Spectral gap of a quantum graph with eight vertices and twelve wires

The wires are BG, CE of length 1; AD, CF, EH, FG of length 2; AB, AG, BC, BD, DE, DF of length 3. The Hamiltonian is −d²/dx², with ψ continuous and outgoing slopes that add up to zero at each vertex, so λ₁ = 0. Bound the gap λ₂. How far does it rise when two vertices are merged?

Bounds are rounded outwards (lower ones down, upper ones up). Percentages and ratios come from the printed bounds.

Cutting EH disconnects the graph, so rearrangement compares it only with an interval of the same length 28 (Nicaise): λ₂ ≥ π²/784 ≥ 0.0125.

From above, take ψ linear on each wire, with A = −5, B = −3, C = 5, D = −1, E = 8, F = 0, G = −4, H = 12.

wire | ℓ | ∫ψ′² | ∫ψ | ∫ψ²
AB | 3 | 4/3 | −12 | 49
AD | 2 | 8 | −6 | 62/3
AG | 3 | 1/3 | −27/2 | 61
BC | 3 | 64/3 | 3 | 19
BD | 3 | 4/3 | −6 | 13
BG | 1 | 1 | −7/2 | 37/3
CE | 1 | 9 | 13/2 | 43
CF | 2 | 25/2 | 5 | 50/3
DE | 3 | 27 | 21/2 | 57
DF | 3 | 1/3 | −3/2 | 1
EH | 2 | 8 | 20 | 608/3
FG | 2 | 8 | −4 | 32/3
all | 28 | 589/6 | −3/2 | 506

With its mean removed, λ₂ ≤ (589/6)/(506 − (−3/2)²/28) = 32984/169989 ≤ 0.1941.

On all such functions, ∫ψ′² − 0.18∫ψ² has the diagonal (0.6867, 1.4, 1.473, 0.84, 1.473, 0.9133, 1.473, 0.38) and the off-diagonals −1.03 for ℓ = 1, −0.56 for ℓ = 2 and −0.4233 for ℓ = 3. Of its pivots 0.687, 1.14, 1.32, −0.197, 2.79, 1.53, 2.19, 0.043, one is negative, so these functions' gap exceeds 0.18. The rest of a general ψ vanishes at the vertices, adds its energy without a cross term, and costs at least π²/9. By Cauchy–Schwarz, 1/λ₂ ≤ 1/0.18 + 9/π², so λ₂ ≥ 0.1546. Dividing the wires into equal elements, the same two arguments give:

length | nodes | lower | upper | width/upper | time
1 | 24 | 0.1773 | 0.1807 | 1.9% | 4 ms
1/2 | 52 | 0.17782 | 0.17863 | 0.45% | 5 ms
1/4 | 108 | 0.17793 | 0.17814 | 0.12% | 10 ms
1/8 | 220 | 0.177957 | 0.178008 | 0.029% | 40 ms

On a wire of length ℓ, a solution of energy k² is fixed by its end values, which allows an exact count. The number of levels below k² is Σ⌊kℓ/π⌋ plus the number of negative Gaussian pivots of the vertex matrix with diagonal Σ cot kℓ and off-diagonals −1/sin kℓ.

Here every kℓ is below π, so only the pivots count.

k | pivots, A to H | count
0.42186 | 1.52, 2.45, 2.98, −1.17, 4.02, 2.97, 4.56, 2.8×10⁻⁶ | 1
0.42187 | 1.52, 2.45, 2.98, −1.17, 4.02, 2.97, 4.55, −8.0×10⁻⁵ | 2

The count alone gives 0.1779658 ≤ λ₂ ≤ 0.1779743, and its lower bound is 14 times the first one.

Merging is one constraint, so the new gap lies between λ₂ and λ₃. The same count gives λ₃ ≤ 0.3689, and is repeated for seven of the 28 pairs, starting where the trial ψ differs most.

merged | trial ψ at its vertices | new λ₂ ≥ | new λ₂ ≤ | change of midpoint
A with H | −5, 12 | 0.34565 | 0.34566 | +94%
D with H | −1, 12 | 0.24661 | 0.24662 | +39%
A with C | −5, 5 | 0.25736 | 0.25737 | +45%
E with F | 8, 0 | 0.21938 | 0.21939 | +23%
C with F | 5, 0 | 0.19963 | 0.19964 | +12%
B with F | −3, 0 | 0.18902 | 0.18903 | +6.2%
B with D | −3, −1 | 0.18333 | 0.18334 | +3.0%

Among these, the largest rise is 94%, for A with H.